The spinless Salpeter equation for a particle of mass 5 in a linear potential with an exponential centre

In the continuum in three dimensions (ħ = c = 1), H = √(p² + 25) + V(r), with V = r − 2e^(−r). Bound the lowest level E for ℓ = 0, 1 and 3. Gaps are relative to the kinetic energy, without the rest mass.

Bounds are rounded outwards (lower ones down, upper ones up). Gaps and other percentages come from the printed numbers.

Two local substitutes for the root give lower bounds. One is Herbst's inequality, which in the sector ℓ is |p| ≥ C/r with C = 2Γ(ℓ/2 + 1)²/Γ(ℓ/2 + ½)². It's applied after √(p² + 25) ≥ s|p| + 5√(1 − s²) for any s in [0, 1]. The other uses that the square root is operator monotone: for any φ(r), 25 + p² ≥ M = 25 + φ′ + (2ℓ + 2)φ/r − φ², so H ≥ V + √M if M ≥ 0. From above, the root lies below each tangent (25 + p² + μ²)/(2μ), which gives a Schrödinger operator, and Ritz's method can take it exactly in momentum space. All bounds are proved in interval arithmetic. Brackets show the gap to the best bound on the other side.

For ℓ = 0, where the kinetic energy is about 0.604 (uncertified):
- With C = 2/π and s = 0.38, V + 0.38C/r ≥ −0.3767, with its minimum at r ≈ 0.31, and the mass adds about 4.6249, so E ≥ 4.248 (113%).
- φ = 4.7r/(0.5 + r) gives M = 25 + 14.1/(0.5 + r) − 4.7r/(0.5 + r)² − 22.09r²/(0.5 + r)² and E ≥ 4.874 (9.2%), tightest at r ≈ 0.52.
- φ = 2.4r/(0.5 + r) + 2.912r e^(−0.5r) gives M = 25 + 7.2/(0.5 + r) + 8.736e^(−0.5r) − 1.456r e^(−0.5r) − 2.4r/(0.5 + r)² − 5.76r²/(0.5 + r)² − 13.9776r²e^(−0.5r)/(0.5 + r) − 8.479744r²e^(−r) and E ≥ 4.9246 (0.86%), tightest at r ≈ 0.23 and 0.66.
- The best φ solves a Klein–Gordon problem: a validated node count shows 25 + p² ≥ max(4.927 − V, 0)², so E ≥ 4.9270 (0.46%).
- The nonrelativistic tangent μ = 5 adds 5 to the level of p²/10 + V, at most −0.01439, so E ≤ 4.9857 (9.7%).
- The tangent μ = 5.6 adds about 5.03214 to the level of p²/11.2 + V, at most −0.07940, so E ≤ 4.9528 (4.3%).
- The radial function e^(−2.7r) has ⟨V⟩ = −95227/147456 ≈ −0.64580 and ⟨p²⟩ = 7.29, so Jensen's inequality would put its kinetic term below 5.68243. Its momentum density, ∝ p²/(p² + 7.29)⁴, gives about 5.62404, so E ≤ 4.9783 (8.5%).
- Polynomials of 4, 6 and 8 terms times e^(−5r) give E ≤ 4.929884, 4.929788 and 4.929788 (2.1 s).
So 4.9270 ≤ E ≤ 4.929788, a gap of 0.46%. The last Ritz step gained under 0.1% of that.

For ℓ = 1, where the kinetic energy is about 0.806 (uncertified):
- With C = π/2 and s = 0.48, V + 0.48C/r ≥ 0.759, with its minimum at r ≈ 0.60, and the mass adds about 4.3863, so E ≥ 5.145 (63%).
- φ = 4.7r/(0.5 + r) gives M = 25 + 23.5/(0.5 + r) − 4.7r/(0.5 + r)² − 22.09r²/(0.5 + r)² and E ≥ 5.600 (7.0%), tightest at r ≈ 0.78.
- φ = 2.6r/(0.5 + r) + 7.38r/(4 + r²) gives M = 25 + 13/(0.5 + r) + 36.9/(4 + r²) − 2.6r/(0.5 + r)² − 6.76r²/(0.5 + r)² − 38.376r²/((0.5 + r)(4 + r²)) − 69.2244r²/(4 + r²)² and E ≥ 5.6483 (1.0%), tightest at r ≈ 0.40 and 0.89.
- The best φ gives E ≥ 5.6543 (0.26%).
- The nonrelativistic tangent μ = 5 adds 5 to the level of p²/10 + V, at most 0.73712, so E ≤ 5.7372 (10%).
- The tangent μ = 5.8 adds about 5.05517 to the level of p²/11.6 + V, at most 0.62484, so E ≤ 5.6801 (3.2%).
- The radial function r e^(−3.1r) has ⟨V⟩ ≈ −0.14050 and ⟨p²⟩ = 9.61, so Jensen's inequality would put its kinetic term below 5.88303. Its momentum density, ∝ p⁴/(p² + 9.61)⁶, gives about 5.83317, so E ≤ 5.6927 (4.8%).
- Polynomials of 4, 6 and 8 terms times r e^(−6r) give E ≤ 5.656514, 5.656409 and 5.656409 (3.1 s).
So 5.6543 ≤ E ≤ 5.656409, a gap of 0.26%. The last Ritz step gained under 0.1% of that.

For ℓ = 3, where the kinetic energy is about 1.08 (uncertified):
- With C = 9π/8 and s = 0.55, V + 0.55C/r ≥ 2.2, with its minimum at r ≈ 1.1, and the mass adds about 4.176, so E ≥ 6.37 (33%).
- φ = 4.8r/(0.5 + r) gives M = 25 + 43.2/(0.5 + r) − 4.8r/(0.5 + r)² − 23.04r²/(0.5 + r)² and E ≥ 6.674 (4.7%), tightest at r ≈ 1.2.
- φ = 2.6r/(0.5 + r) + 1.5954r e^(−0.2r) gives M = 25 + 14.3586e^(−0.2r) − 0.31908r e^(−0.2r) + 23.4/(0.5 + r) − 2.54530116r²e^(−0.4r) − 8.29608r²e^(−0.2r)/(0.5 + r) − 2.6r/(0.5 + r)² − 6.76r²/(0.5 + r)² and E ≥ 6.7217 (0.32%), tightest at r ≈ 1.0 and 2.1.
- The best φ gives E ≥ 6.7238 (0.12%).
- The nonrelativistic tangent μ = 5 adds 5 to the level of p²/10 + V, at most 1.84708, so E ≤ 6.8471 (11%).
- The tangent μ = 6.1 adds about 5.09918 to the level of p²/12.2 + V, at most 1.64829, so E ≤ 6.7475 (2.2%).
- The radial function r³ e^(−3.6r) has ⟨V⟩ ≈ 0.629563 and ⟨p²⟩ = 12.96, so Jensen's inequality would put its kinetic term below 6.16117. Its momentum density, ∝ p⁸/(p² + 12.96)¹⁰, gives about 6.119844, so E ≤ 6.7495 (2.4%).
- Polynomials of 4, 6 and 8 terms times r³ e^(−5r) give E ≤ 6.725284, 6.725126 and 6.725125 (2.4 s).
So 6.7238 ≤ E ≤ 6.725125, a gap of 0.12%. The last Ritz step gained under 0.1% of that.

The step from ℓ = 0 to ℓ = 1 is therefore between 0.7245 and 0.7295.